The transverse-field Ising model on a ring of 10 with third-neighbour bonds, at Γ = 1.5

With Pauli matrices on 10 sites, H = C − Γ Σ Xᵢ and C = Σ J ZᵢZⱼ over 20 bonds:
J = 2 on 1–4, 1–8, 2–5, 2–9, 3–6, 3–10, 4–7, 5–8, 6–9, 7–10
J = −1 on 1–2, 1–10, 2–3, 3–4, 4–5, 5–6, 6–7, 7–8, 8–9, 9–10
Bound the lowest energy E₀.

Bounds are rounded outwards (lower ones down, upper ones up), and the values g(b) are rounded down before they are summed. Errors come from the printed bounds.

C is least, −14, in 50 configurations, such as {1,2,6,7} down, which frustrates 1–10, 2–3, 3–10, 5–6, 5–8, 7–8. So −14 − 10×1.5 = −29 ≤ E₀ ≤ −15, the energy with every X = 1. Give each site half of its bonds' energy, of size at most ½Σ|J|. Xᵢ anticommutes with that, so E₀ ≥ −10×√(1.5² + 3²) ≥ −33.542. That ignores frustration. Sharing out only 0.25C, and bounding the rest by C's minimum, E₀ ≥ −0.75×14 − 10×√(1.5² + 0.75²) ≥ −27.271.

No off-diagonal element is positive, so E₀ ≥ min Hψ/ψ over configurations, for any ψ > 0 (Barta). Take ψ = r^(C/2) with r = 0.778. If flipping site i raises C by 2bᵢ, then Hψ/ψ = Σ g(bᵢ) with g(b) = −b/2 − 1.5×0.778ᵇ, which is at least −3.333 at b = 6, −2.55 at 4, −1.908 at 2, −1.5 at 0, −1.479 at −2, −2.095 at −4, −3.765 at −6. The worst configuration at each value of C:
C | configurations | down spins of the worst | Hψ/ψ
−14 | 50 | {1,2,6,7} | 2g(6) + 4g(4) + 4g(0) ≥ −22.866
−10 | 72 | {1,2,3,5,7} | 4g(4) + 4g(2) + 2g(−2) ≥ −20.79
−6 | 220 | {1,2,5,6} | 2g(6) + 2g(4) + 4g(0) + 2g(−4) ≥ −21.956
−2 | 170 | {1,2,5,7} | 3g(4) + 2g(2) + 2g(0) + g(−2) + g(−4) + g(−6) ≥ −21.805
2 | 170 | {1,2,4,5} | g(6) + 2g(2) + 4g(0) + 2g(−4) + g(−6) ≥ −21.104
6 | 220 | {1,2,5,6,8} | 2g(4) + 4g(0) + 2g(−4) + 2g(−6) ≥ −22.82
10 | 72 | {1,3,6,8} | 4g(0) + 4g(−2) + 2g(−6) ≥ −19.446
14 | 50 | {1,2,5,8} | 4g(0) + 4g(−4) + 2g(−6) ≥ −21.91
So Barta's bound is E₀ ≥ −22.866.

The eigenvector certifies −21.74052 ≤ E₀ ≤ −21.74051. It has mean X ≈ 0.69, and weight ≈ 0.68 on the 50 minima of C. Optimized Barta and Rayleigh bounds, with sizes counted after symmetry, and errors from that upper end relative to the 6.74051 that it gains below −15:
  log ψ ∝ C (1 parameter): −22.859 (17%) and −21.445 (4.4%)
  a weight per bond (2 parameters): −22.709 (14%) and −21.450 (4.3%)
  + ZᵢZⱼ at distance 2 (4 parameters): −22.419 (10%) and −21.697 (0.65%)
  + all ZᵢZⱼ (5 parameters): −22.066 (4.8%) and −21.721 (0.29%)
  + any function of each bᵢ (8 parameters): −21.924 (2.7%) and −21.7326 (0.12%)
Minimizing ⟨H⟩ subject only to ⟨O†O⟩ ≥ 0 needs no enumeration. It gives −23.335 (24%; 16 moments) with O spanned by 1 and single Paulis, −23.246 (22%; 33 moments) with bond ZZ too and −21.854 (1.7%; 195 moments, 0.3 s) with all bond strings.

The two simple lower bounds at other fields, each retuned, with wC shared out among the sites and the rest bounded by C's minimum:
Γ | w | anticommutation ≥ | r | Barta ≥ | E₀ ≤
0.25 | 0.05 | −16.22 | 0.57 | −15.13 | −14.93
1 | 0.2 | −22.87 | 0.727 | −19.42 | −18.58
3 | 0.55 | −40.54 | 0.8605 | −35.02 | −33.86
10 | 1 | −104.41 | 0.9518 | −101.70 | −101.23